Onsager's bound for 120 ions in an anisotropic harmonic trap

120 classical point ions move in three dimensions, each of charge q = 1. A pair at distance r has the energy qq′/r, and the trap gives each particle (x² + 9y² + 9z²)/2. Enclose the lowest energy E₀.

Bounds are rounded outwards (lower ones down, upper ones up), and the balanced spring constants down. Gaps come from the printed bounds.

Onsager's idea is to smear each charge over a ball of radius a. By Newton's theorem that can only lower the repulsions, and it adds the self-energy 3q²/(5a). The result is a charged fluid, whose energy is convex in its density, so it can't lie below the fluid's equilibrium.

The fluid. A uniform ellipsoid with charge Q = 120 cancels the trap if its semi-axes have the product 3Q/19 = 360/19 and its depolarizing factors are 1/19, 9/19 and 9/19. The semi-axes X, Y, Z = 8.01929, 1.53712, 1.53712 balance spring constants of 0.99999, 8.99994, 8.99994, just below the true ones, which keeps the bound valid. Its energy is 0.9Q² R_F(X², Y², Z²) = 12960 × 0.29677198 ≈ 3846.16, with Carlson's elliptic integral.

Smearing also raises a particle's trap energy by (19/10)qa². The two costs are least at a³ = (3/19)q, when the ball has the fluid's density, and then total 0.9q²/a. So a = 0.5405, and with the unrounded a each particle costs 1.66515. Subtracting 199.82 gives E₀ ≥ 3646.34.

The best of 275 numerical descents gives 3646.34 ≤ E₀ ≤ 3649.88. Smearing adds 7.011 to each of its second moments Σqx², which the table compares with the fluid's.
axis | fluid's edge | farthest particle | fluid's moment | crystal's | smeared crystal's
x | 8.02 | 7.45 | 1543 | 1536 | 1543
y | 1.54 | 1.14 | 56.71 | 49.82 | 56.83
z | 1.54 | 1.14 | 56.71 | 49.82 | 56.83

Overlapping balls account for 16.2% of the gap (uncertified, from unrounded values): 425 pairs within 1.08, the closest at 0.80. The rest is the smeared crystal's energy above the fluid's. Relative to the correlation energy, 196.3, by which the crystal undercuts the 3846.16 of the fluid, the gap is 1.8%. Other shapes, each at its best size, do no better:
smearing | lower bound | gap
hollow spheres | 3636.3 | 6.9%
Gaussian clouds | 3639.5 | 5.3%

By the virial theorem the trap holds a third of E₀, so in any ground state its energy is between 1215.44 and 1216.63.